Closed-walk bounds for the Kitaev model on a modulated honeycomb lattice, K = (2, 3)

Spins 1/2, with their three Pauli matrices Γ, sit on an infinite honeycomb lattice with a periodic pattern of couplings. Its 2D cell has eight sites (A1 to A6, B1, B2), and A4(0,−1) is A4 shifted by (0,−1) cells. Each cell's twelve bonds form two symmetry classes:
class 1, K₁ = 2: A1–B1, A2–B1, A3–B2, A4–B2, A5–B1, A6–B2 (making three-arm stars)
class 2, K₂ = 3: A1–A4(0,−1), A1–A6, A2–A3, A2–A4(−1,0), A3–A5(0,1), A5–A6(−1,0) (making hexagons)
A site uses a different Γ for each of its bonds in H = Σ K ΓᵢΓⱼ. Bound the ground-state energy per site, e, without assuming a flux sector.

Bounds are rounded outwards (lower ones down, upper ones up), and any percentage after “over” down. Gaps come from the printed bounds.

Kitaev's mapping turns H into free Majorana fermions with conserved bond signs uᵢⱼ = −uⱼᵢ = ±1. For the best signs, e = −⟨|ε|⟩/2, averaged over the eigenvalues ε of Mᵢⱼ = iKuᵢⱼ. Row sums show |ε| ≤ 8. The moments μₙ = ⟨εⁿ⟩ count closed walks, and odd loops cancel against their reverses. Let w₁, w₂, w₃, w₄ be the mean product of iu around these loops, from −1 (π flux) to 1:
w₁: A1–A6–A5(1,0)–A3(1,−1)–A2(1,−1)–A4(0,−1), one hexagon a cell
w₂: A1–A6–B2–A3–A2–B1, three hexagons a cell
w₃: A1–B1–A2–A3–B2–A6–A5(1,0)–A3(1,−1)–A2(1,−1)–A4(0,−1), six decagons a cell
w₄: A1–A6–B2–A3–A2–B1–A5–A3(0,−1)–B2(0,−1)–A4(0,−1), six decagons a cell
With ΣK² = 22 at A1 and 12 at B1,
  μ₂ = 39/2
  μ₄ = 1305/2
  μ₆ = 25083 + (2187/2)w₁ + 648w₂
  μ₈ = 2057481/2 + 113724w₁ + 67392w₂
  μ₁₀ = 43861257 + (16194735/2)w₁ + 5025240w₂ + 174960w₃ + 77760w₄

Cauchy–Schwarz gives e ≥ −√μ₂/2 ≥ −2.2080. An even polynomial that touches t = |ε| from above at 3 and 7 uses more:
  53361 + 9223t² − 137t⁴ + t⁶ − 42000t = (t − 3)²(t − 7)²(121 + 20t + t²) ≥ 0.
Averaging gives 42000⟨|ε|⟩ ≤ 168900 + (2187/2)w₁ + 648w₂, which is at most 341283/2, at w₁ = 1 and w₂ = 1. So e ≥ −113761/56000 > −2.0315.

For a trial sector, take u = 1 along each bond as listed, but −1 on A1–A4(0,−1), repeated in every cell. Then w₁ = 1, w₂ = 1, w₃ = 1 and w₄ = 1, and this sector has μ₄ = 1305/2 and μ₆ = 53649/2. Hölder's inequality gives e ≤ −√(μ₂³/μ₄)/2 ≤ −1.6855, and polynomials under |ε| of degree 8, 12, 16, 20 and 60 give −1.8873, −1.9303, −1.9545, −1.9661 and −1.9810. An uncertified band sum is −1.9817.

Any even polynomial above |ε| on [0, 8] bounds e from below once every loop is given its worst flux. A linear program picks one of each degree, and Sturm's theorem checks it. The last two columns describe the uncertified optimum, and like the gap they use the loop relations.
degree | loop types | e ≥ | with loop relations | relative gap to −1.9810 | touches at t | w₁, w₂, w₃, w₄
2 | 0 | −2.2080 | −2.2080 | 11% | 4.4 | –
4 | 0 | −2.0915 | −2.0915 | 5.6% | 3.7, 8.0 | –
6 | 2 | −2.0287 | −2.0287 | 2.4% | 2.9, 6.6 | 1, 1
8 | 2 | −2.0153 | −2.0153 | 1.7% | 2.6, 6.1, 8.0 | 1, 1
10 | 4 | −1.9996 | −1.9996 | 0.94% | 2.1, 4.8, 7.0 | 1, 1, 1, 1
12 | 6 | −1.9953 | −1.9940 | 0.66% | 1.9, 4.4, 6.8, 8.0 | 1, 1, 1, 1
14 | 16 | −1.9918 | −1.9889 | 0.40% | 1.7, 4.0, 6.2, 7.3 | 1, 1, 1, 1
16 | 26 | −1.9918 | −1.9875 | 0.33% | 1.6, 3.8, 5.9, 7.1, 8.0 | 1, 1, 1, 1
18 | 68 | −1.9918 | −1.9854 | 0.22% | 1.4, 3.5, 5.0, 6.6, 7.4 | 1, 1, 1, 1
20 | 135 | −1.9918 | −1.9848 | 0.19% | 1.4, 3.3, 4.7, 6.5, 7.3, 8.0 | 1, 1, 1, 1
The 9140 loop relations at degree 20 are among the linear inequalities that follow when two loops' signs fix that of a third.

The best lower bound is the table's entry for degree 20 with loop relations, from a separate polynomial that isn't printed. So −1.9848 ≤ e ≤ −1.9810. At degree 20 with the loop relations, w₁ ≤ 0.82 would force e ≥ −1.9809, so over 91% of those hexagons have zero flux; and w₂ ≤ 0.87 would force e ≥ −1.9809, so over 93% of those hexagons have zero flux; and w₃ ≤ 0.82 would force e ≥ −1.9809, so over 91% of those decagons have zero flux. Only w₁, w₂ and w₃ were tested in this way.